Three charges in a plane: a lower bound from the local energy, built term by term

Particles 1 and 2 move in the xy plane with masses 1 and 1 and charges −1 and −3, around a fixed particle 3 of charge 4. The distances of 1 and 2 from 3 are a and b, and from each other u. Throughout, ∇² stands for Σ∇ᵢ²/mᵢ and ∇f·∇g for Σ∇ᵢf·∇ᵢg/mᵢ, summed over the moving particles. E is the ground-state energy. In units with ħ = 1, in which the Coulomb energy of unit charges at unit distance is 1,
  H = −∇²/2 + V, with V = −4/a − 12/b + 3/u.
A large variational calculation gives E ≈ −290.67 (computed), and the continuum starts at −288. The task is to prove a lower bound without a basis set.

The configurations are |a − b| ≤ u ≤ a + b. The cosines of the triangle's angles at 1, 2 and 3 are c₁ = (a² + u² − b²)/(2au), c₂ = (b² + u² − a²)/(2bu) and c = (a² + b² − u²)/(2ab). The lowest state is unique and has no nodes, so it is a function of a, b and u. With Δ = ∇²,
  |∇a|² = 1, |∇b|² = 1, |∇u|² = 2, ∇a·∇b = 0, ∇a·∇u = c₁, ∇b·∇u = c₂, Δa = 1/a, Δb = 1/b, Δu = 2/u.

The local energy of φ = exp(−S) is
  W = Hφ/φ = V + ΔS/2 − |∇S|²/2.
For any state ψ of this form, integration by parts gives ⟨ψ|H − W|ψ⟩ = ∫|∇ψ − ψ∇φ/φ|²/2 ≥ 0, so E ≥ inf W (Barta's inequality). Here S must be finite inside the region. It may have cusps, but no kink across a surface, which would add a delta function to W. W is concave in the coefficients of S, so optimizing them is a convex problem with one constraint for each configuration, and only a few constraints are active. Adding a multiple of f to S changes W at the rate Δf/2 − ∇S·∇f. It can raise the best bound by at most its coefficient times the sum of these rates, weighted by the active constraints' Lagrange multipliers. Limits are for ε → 0⁺. Where W diverges, the constraint is that its leading coefficient is not negative, and the rates are those of that coefficient. The rates use the printed coefficients. Multipliers and optimized values are only computed. The multipliers add up to 1, apart from those where W diverges, and negligible ones are left out. “Proved” means that W ≥ the bound, with its denominators cleared, was verified rigorously for all configurations by Bernstein subdivision. Proved bounds are rounded down, and the gaps and their percentages come from the bounds and E as printed.

Start with S = αa + βb + γu, for which
  W = (α − 8)/(2a) + (β − 24)/(2b) + (γ + 3)/u − α²/2 − β²/2 − γ² − αγc₁ − βγc₂.
With γ = 0, β = 24 and α = 8, E ≥ −320 is proved, which leaves a gap of 29 to the computed E.
At the optimum, the active constraints are:
  (1) a = 0.1, b = 1/ε + 0.1, u = 1/ε (particle 2 far away, in line on the same side of 3): W → −α²/2 + αγ − β²/2 − βγ − γ² + 5α − 40, multiplier 0.5
  (2) a = 1/ε + 0.1, b = 0.1, u = 1/ε (particle 1 far away, in line on the same side of 3): W → −α²/2 − αγ − β²/2 + βγ − γ² + 5β − 120, multiplier 0.5
  (3) a = 0.1 + ε, b = ε, u = 0.1 (particle 2 at 3, in line on the same side of 3): εW → β/2 − 12, multiplier 43
  (4) a = ε, b = 0.1 + ε, u = 0.1 (particle 1 at 3, in line on the same side of 3): εW → α/2 − 4, multiplier 11
Constraint (1) lies on a = ℓ, b = 1/ε + ℓ, u = 1/ε for some ℓ, where
  W → (α − 8)/(2ℓ) − (α − γ)²/2 − (β + γ)²/2.

Each new term comes from a scan of simple ones, with constants sized from the variational wave function. Every candidate in turn is added, with all the coefficients roughly optimized, and one is picked by how much of the gap it closes, with a penalty for a long Δf. The other candidates shown are sampled afterwards, favouring those that gain, but leaving out any that beat it or nearly tie. Pairs of the candidates shown are tried too, though some may be skipped. A pair is kept only if it looks clearly better than those tried that include the term picked and have no tiny coefficient. The search also tries dropping a term that it added earlier, or changing any constant in it. These tries are reported only when they are adopted.

Round 1. About 170 candidates are tried for a term δf, including these:
  f = u²/(0.5 + a + b), Δf = 8/(0.5 + a + b) − u²/(a(0.5 + a + b)²) − u²/(b(0.5 + a + b)²) − 4u(c₁ + c₂)/(0.5 + a + b)² + 4u²/(0.5 + a + b)³.
  f = b²/(a + u), Δf = 4/(a + u) − b²/(a(a + u)²) − 2b²/(u(a + u)²) − 4bc₂/(a + u)² + 2b²(3 + 2c₁)/(a + u)³.
  f = u²/(a + b), Δf = 8/(a + b) − u²/(a(a + b)²) − u²/(b(a + b)²) − 4u(c₁ + c₂)/(a + b)² + 4u²/(a + b)³.
  f = a²/(b + u), Δf = 4/(b + u) − a²/(b(b + u)²) − 2a²/(u(b + u)²) − 4ac₁/(b + u)² + 2a²(3 + 2c₂)/(b + u)³.
  f = ln(0.5 + a² + b² + u²), Δf = 16(2 + 3a² + 3b²)/(1 + 2a² + 2b² + 2u²)².
One more from the sample is left out, because its weighted sum of rates is unreliable.
With all the coefficients optimized again:
  f | rates at (1), (2), (3), (4) | weighted sum | best δ | bound
  u²/(0.5 + a + b) | −5, 59, −0.014, −0.014 | 26 | no gain (meaning under about 1% of what is left to gain)
  b²/(a + u) | −29, 0, 0, −0.5 | −20 | −1.1 | −314.4
  u²/(a + b) | −5, 59, −0.5, −0.5 | 0 | no gain
  a²/(b + u) | 0, −13, −0.5, 0 | −28 | −0.56 | −312.6
  ln(0.5 + a² + b² + u²) | 0, 0, 0, 0 | 0 | no gain
Keep a²/(b + u), so that S = αa + βb + γu + δa²/(b + u).
With δ = −0.6, γ = −0.6, β = 23.47 and α = 8, E ≥ −313 is proved, which leaves a gap of 22.
At the optimum, the active constraints are:
  (1) a = 1/ε² + 1/ε, b = 2/ε, u = 1/ε² + 1/ε (both far away, 90° apart as seen from 3): W → −α²/2 − αγ − αδ − β²/2 + βδ − γ² − 3δ²/2, multiplier 0.81
  (2) a = 2/ε, b = 1/ε, u = 1/ε (both far away, in line on the same side of 3): W → −α²/2 − αγ − αδ − β²/2 + βγ − γ² − γδ − δ²/2, multiplier 0.19
  (3) a = ε, b = 0.1 + ε, u = 0.1 (particle 1 at 3, in line on the same side of 3): εW → α/2 − 4, multiplier 11
  (4) a = ε, b = 0.05ε, u = 1.05ε (both at 3, in line on opposite sides of 3): the coefficient of 1/ε in W, multiplier 2.4

Round 2. About 170 candidates are tried for a term ηf, including these:
  f = au/(a + u), Δf = (2a⁴ − 2ab²u + au³ + u⁴)/(au(a + u)³).
  f = (b − u)/(0.2 + b + u), Δf = 1/(b(0.2 + b + u)) − 2/(u(0.2 + b + u)) − (b − u)/(b(0.2 + b + u)²) − 2(b − u)/(u(0.2 + b + u)²) + 2/(0.2 + b + u)² + 2(3 + 2c₂)(b − u)/(0.2 + b + u)³.
  f = ln(0.5 + a), Δf = 2/(a(1 + 2a)²).
  f = (a − b)²/(0.2 + a + b), Δf = 2(a − b)/(a(0.2 + a + b)) − 2(a − b)/(b(0.2 + a + b)) + 4/(0.2 + a + b) − (a − b)²/(a(0.2 + a + b)²) − (a − b)²/(b(0.2 + a + b)²) + 4(a − b)²/(0.2 + a + b)³.
  f = ab/(1 + a + b + u), Δf = a/(b(1 + a + b + u)) + b/(a(1 + a + b + u)) − a(3 + 2c₂)/(1 + a + b + u)² − 2ab/(u(1 + a + b + u)²) − b(3 + 2c₁)/(1 + a + b + u)² + 4ab(2 + c₁ + c₂)/(1 + a + b + u)³.
  f = (b − u)²/(0.5 + b + u), Δf = 2(b − u)/(b(0.5 + b + u)) − 4(b − u)/(u(0.5 + b + u)) + 2(3 − 2c₂)/(0.5 + b + u) − (b − u)²/(b(0.5 + b + u)²) − 2(b − u)²/(u(0.5 + b + u)²) + 4(b − u)/(0.5 + b + u)² + 2(3 + 2c₂)(b − u)²/(0.5 + b + u)³.
  f = (b − u)/(0.1 + a), Δf = 1/(b(0.1 + a)) − 2/(u(0.1 + a)) − (b − u)/(a(0.1 + a)²) + 2c₁/(0.1 + a)² + 2(b − u)/(0.1 + a)³.
With all the coefficients optimized again:
  f | rates at (1), (2), (3), (4) | weighted sum | best η | bound
  au/(a + u) | −3.4, 6.9, 0.5, 0.24 | 4.6 | no gain
  (b − u)/(0.2 + b + u) | 0, 0, 0, 45 | 110 | 0.11 | −308.3
  ln(0.5 + a) | 0, 0, 1, 1 | 13 | 2.4 | −302.3
  (a − b)²/(0.2 + a + b) | 65, 15, −0.39, 0 | 51 | no gain
  ab/(1 + a + b + u) | −12, −12, 0.042, 0 | −12 | −0.23 | −312.0
  (b − u)²/(0.5 + b + u) | 65, 0, 0, 0 | 53 | no gain
  (b − u)/(0.1 + a) | 0, 0, 0, 90 | 220 | 0.077 | −307.1
Keep ln(0.5 + a), so that S = αa + βb + γu + δa²/(b + u) + η ln(0.5 + a).
With η = 2, δ = −0.7, γ = −0.8, β = 23.51 and α = 4.1, E ≥ −302.8 is proved, which leaves a gap of 12.
At the optimum, the active constraints are:
  (1) a = 0.281, b = 0.043, u = 0.258 (54° apart as seen from 3): multiplier 0.6
  (2) a = 0.079, b = 0.006, u = 0.085 (in line on opposite sides of 3): multiplier 0.2
  (3) a = 0.028, b = 1/ε + 0.028, u = 1/ε (particle 2 far away, in line on the same side of 3): multiplier 0.2

Round 3. About 170 candidates are tried for a term ζf, including these:
  f = b²/(a + u).
  f = ln(0.3 + a + u), Δf = 1/(a(0.3 + a + u)) + 2/(u(0.3 + a + u)) − (3 + 2c₁)/(0.3 + a + u)².
  f = bu/(b + u), Δf = −(2a²bu − 2b⁴ − bu³ − u⁴)/(bu(b + u)³).
  f = (a − b)/(0.5 + u), Δf = 1/(a(0.5 + u)) − 1/(b(0.5 + u)) − 2(a − b)/(u(0.5 + u)²) + 2(c₂ − c₁)/(0.5 + u)² + 4(a − b)/(0.5 + u)³.
With all the coefficients optimized again:
  f | rates at (1), (2), (3) | weighted sum | best ζ | bound
  b²/(a + u) | 0.0025, 10, −41 | −6.2 | −0.47 | −300.6
  ln(0.3 + a + u) | 4.8, −50, 0 | −7.1 | −0.069 | −301.9
  bu/(b + u) | −12.0, 43.6, −9.18 | −0.32 | no gain
  (a − b)/(0.5 + u) | 6.4, −97, 0 | −16 | −0.10 | −301.2
Keep b²/(a + u), so that S = αa + βb + γu + δa²/(b + u) + η ln(0.5 + a) + ζb²/(a + u).
With ζ = −0.5, η = 3, δ = −0.4, γ = −0.5, β = 23.8 and α = 1.6, E ≥ −300.9 is proved, which leaves a gap of 10.
At the optimum, the active constraints are:
  (1) a = 0.185, b = 0.019, u = 0.182 (78° apart as seen from 3): multiplier 0.92
  (2) a = 0.013, b = 0.527, u = 0.54 (in line on opposite sides of 3): multiplier 0.08

Round 4. About 170 candidates are tried for a term κf, including these:
  f = au/(a + u).
  f = bu/(b + u).
  f = ln(0.1 + a + b − u), Δf = 1/(a(0.1 + a + b − u)) + 1/(b(0.1 + a + b − u)) − 2/(u(0.1 + a + b − u)) − 2(2 − c₁ − c₂)/(0.1 + a + b − u)².
  f = (u − a)/(0.3 + a + u), Δf = −1/(a(0.3 + a + u)) + 2/(u(0.3 + a + u)) − (u − a)/(a(0.3 + a + u)²) − 2(u − a)/(u(0.3 + a + u)²) − 2/(0.3 + a + u)² + 2(3 + 2c₁)(u − a)/(0.3 + a + u)³.
With all the coefficients optimized again:
  f | rates at (1), (2) | weighted sum | best κ | bound
  au/(a + u) | −0.48, 28 | 1.8 | 1.2 | −299.3
  bu/(b + u) | −2.4, −13 | −3.2 | −1.1 | −298.5
  ln(0.1 + a + b − u) | −100, 380 | −62 | −0.0087 | −300.2
  (u − a)/(0.3 + a + u) | 6.04, −68.1 | 0.11 | no gain
Keep bu/(b + u), so that S = αa + βb + γu + δa²/(b + u) + η ln(0.5 + a) + ζb²/(a + u) + κbu/(b + u).
With κ = −1, ζ = −1.3, η = 3, δ = −0.3, γ = −0.4, β = 24.71 and α = 1.5, E ≥ −298.8 is proved, which leaves a gap of 8.1.

So far, S = 1.5a + 24.71b − 0.4u − 0.3a²/(b + u) + 3 ln(0.5 + a) − 1.3b²/(a + u) − bu/(b + u)
gives E ≥ −298.8. The gap is 28% of the first one, and 300% of the binding energy. Optimized, all the terms give −298.5, and leaving out one that was added earlier would give:
  without a²/(b + u): −301.9
  without ln(0.5 + a): −310.1
  without b²/(a + u): −302.3

The search went further. Those steps are left out, as each gained little or was not proved, but they did lead to a better bound. The best one proved is E ≥ −298, which leaves a gap of 7.3, and comes from
  S = 0.6a + 24.37b − 0.73u − 0.23a²/(b + u) + 3 ln(0.5 + a) − 0.6b²/(a + u) − 0.6bu/(b + u) + 1.5au/(a + u).